A bulk donor with Weyl spin–orbit coupling, in a Zeeman field

In effective atomic units, H = ½p² + 0.4σ·p − 0.2σ_z − 1/r, with Pauli matrices σ. Enclose E, the lowest level with J_z = L_z + σ_z/2 = 1/2, in the 3D continuum.

Bounds are rounded outwards (lower ones down, upper ones up), and each ε up to which W ≥ 0 is proved is rounded down. Gaps and percentages come from the printed numbers.

Without the attraction, H₀ has the lowest band ½p² − √((0.4p_x)² + (0.4p_y)² + (0.4p_z − 0.2)²). At its minimum the spin lies along the field, and the energy is E₀ = −0.4²/2 − 0.2 = −0.28.

Absorbing the coupling into a matrix gauge field costs at most (0.16 + 0.16 + 0.16)/2, so the diamagnetic inequality gives E ≥ −0.5 − 0.24 − 0.2 = −0.94. Giving 0.355p² to the attraction puts its lowest level in this sector, n = 1, at −0.5/0.71. Then the band of H₀ − 0.355p² starts at −0.4²/0.58 − 0.2 = −69/145. Together, E ≥ −1.1801. From above, the trial function e^(−λr) with nℓ, m, spin = 1s, 0, ↑ has ⟨H⟩ = 0.5λ² − λ − 0.2, and λ = 1 gives E ≤ −0.7.

To prove E ≥ ε, show that H − ε has no negative eigenvalue. For a share t of the kinetic energy, write H − ε = [t(p² + λ²)/2 − 1/r] + W. The bracket is diagonal in the Sturmians, which are Coulomb functions with the common exponent λ and ⟨1/r⟩ = 1, here times i^ℓ. Its entries are tλn − 1, with n = radial nodes + ℓ + 1, so only the first few are negative. If W ≥ 0, then W ≥ WP(PWP)⁻¹PW for any projector P (Aronszajn), and with P on a few Sturmians that leaves a finite matrix. For one function φ, with w = ⟨s, Wφ⟩ on each Sturmian s, the determinant changes sign, so that one negative eigenvalue is lifted, if ⟨φ, Wφ⟩ + Σw²/(tλn − 1) < 0. Sturmians left out of a table have w = 0.

Take t = 0.67, λ = 1.2 and ε = −0.925. Then the band of H₀ − 0.335p² starts at −0.4²/0.66 − 0.2 = −73/165. That is at least ε + tλ²/2 = −0.4426, so W ≥ 0. For the single Sturmian φ with nℓ, m, spin = 1s, 0, ↑,
  Wφ = [0.396/r + 0.205 + 0.4σ·p − 0.2σ_z]φ.
The table has each operator's element between s and φ at λ = 1. By scaling, w is their sum with the weights 0.205/1.2 ≈ 0.170833, 0.4 and −0.2/1.2 ≈ −0.166667, plus 0.396 for s = φ.
s (nℓ, m, spin) | overlap | σ·p | σ_z | w | tλn − 1 | w²/(tλn − 1)
1s, 0, ↑ | 1 | 0 | 1 | 0.4002 | −0.196 | −0.8171
2s, 0, ↑ | −√2/2 | 0 | −√2/2 | −0.002946 | 0.608 | 1.4e-5
2p, 1, ↓ | 0 | −1 | 0 | −0.4000 | 0.608 | 0.2632
2p, 0, ↑ | 0 | √2/2 | 0 | 0.2828 | 0.608 | 0.1315
The last column and ⟨φ, Wφ⟩ = 0.4002 add up to −0.022 < 0. That lifts the bracket's only negative entry, so E ≥ −0.925.

A mixture φ = Σ c·s does better, at t = 0.56, λ = 1.3 and ε = −0.863. Then the band of H₀ − 0.28p² starts at −0.4²/0.88 − 0.2 = −21/55. That covers ε + tλ²/2 = −0.3898. With ⟨X⟩ for ⟨s, Xφ⟩ at λ = 1.3,
  w = ⟨s, Wφ⟩ = 0.572·n·c + 0.018⟨1⟩ + 0.4⟨σ·p⟩ − 0.2⟨σ_z⟩.
s (nℓ, m, spin) | c | ⟨1⟩ | ⟨σ·p⟩ | ⟨σ_z⟩ | w | tλn − 1 | w²/(tλn − 1)
1s, 0, ↑ | 15 | 12.08 | −5.121 | 12.08 | 4.333 | −0.272 | −69.03
2s, 0, ↑ | −1 | −9.697 | 0 | −9.697 | 0.6209 | 0.456 | 0.8454
2p, 1, ↓ | 3 | 4.615 | −15.00 | −4.615 | −1.562 | 0.456 | 5.351
2p, 0, ↑ | −3 | −4.6154 | 10.607 | −4.6154 | 1.651 | 0.456 | 5.978
3s, 0, ↑ | 0 | 0.9421 | 2.957 | 0.9421 | 1.011 | 1.184 | 0.8633
3p, 1, ↓ | 0 | −2.3077 | 1.4142 | 2.3077 | 0.06260 | 1.184 | 0.0033
3p, 0, ↑ | 0 | 2.3077 | −1.0000 | 2.3077 | −0.8200 | 1.184 | 0.5679
3d, 1, ↓ | 0 | 0 | 1.2426 | 0 | 0.4970 | 1.184 | 0.21
3d, 0, ↑ | 0 | 0 | −1.0146 | 0 | −0.4058 | 1.184 | 0.14
Here Σ cw = 54.74 and the last column sums to −55.07. Their total is negative, so E ≥ −0.863.

Now P takes all Sturmians with n ≤ N. The upper bound is Rayleigh–Ritz's in the same shells, with its own λ, and both are checked in interval arithmetic.
N | functions | λ | t | lower | upper | gap/binding | seconds, given λ
1 | 1 | 1.2 | 0.67 | −0.925 | −0.70 | 0.39 | 0.009
2 | 4 | 1.3 | 0.56 | −0.8616 | −0.8539 | 0.013 | 0.009
3 | 9 | 1.3 | 0.56 | −0.85904 | −0.85851 | 9.2e-4 | 0.009
5 | 25 | 1.3 | 0.56 | −0.85886214 | −0.85886117 | 1.7e-6 | 0.01
7 | 49 | 1.3 | 0.56 | −0.8588618490 | −0.8588618473 | 2.9e-9 | 0.01
The binding energy obeys 0.5788618473 ≤ E₀ − E ≤ 0.5788618490, and relative gaps use its lower end. The earlier lower bounds fall short of the best upper one by 14% (diamagnetic inequality), 55% (shared kinetic energy), 11% (one-function projection) and 0.71% (mixture).

Perturbation theory from −1/2 adds −0.2 at first order, and −0.24 (ℓ = 1) at second order. Its total, −0.9400, is below the best lower bound by 14% of the binding energy.

At N = 3 and λ = 1.3, a small t leaves more Sturmians with tλn < 1, and a large t makes W ≥ 0 fail sooner:
t | 1/(tλ) | W ≥ 0 is proved up to ε = | lower
0.06 | 12.8 | −0.3359 | none found
0.1 | 7.69 | −0.3734 | none found
0.3 | 2.56 | −0.5678 | −0.8607
0.56 | 1.37 | −0.8551 | −0.85904
0.78 | 0.986 | −1.2228 | −1.223

The best Ritz function's moments (uncertified), with the first trial's in brackets, are ⟨1/r⟩ ≈ 1.07 (1.00), ⟨r⟩ ≈ 1.37 (1.50), ⟨σ·p⟩ ≈ −0.746 (0) and ⟨σ_z⟩ ≈ 0.872 (1.00). The weights of ℓ = 0, 1 and 2 are 0.8405, 0.1579 and 0.0016.

Other levels, bounded the same way:
sector | level | lower | upper | level − E ≥ | ≤
J_z = −1/2 | 1 | −0.59967 | −0.59964 | 0.25919 | 0.25923
J_z = 3/2 | 1 | −0.45499 | −0.45498 | 0.40387 | 0.40389
J_z = −3/2 | 1 | −0.37673 | −0.37672 | 0.48213 | 0.48215

The sector's lowest level of H + gσ_z is concave in g, and its slope is the mean ⟨σ_z⟩. So the chords between lower bounds at ±g and E ≤ −0.8588618473 enclose that mean.
g | lower at g | lower at −g | mean ≥ | ≤
0.06 | −0.8074185892 | −0.9118541119 | 0.857 | 0.884
0.006 | −0.8536401695 | −0.8640988721 | 0.8702 | 0.8729
0.0006 | −0.8583389831 | −0.8593848684 | 0.87144 | 0.87171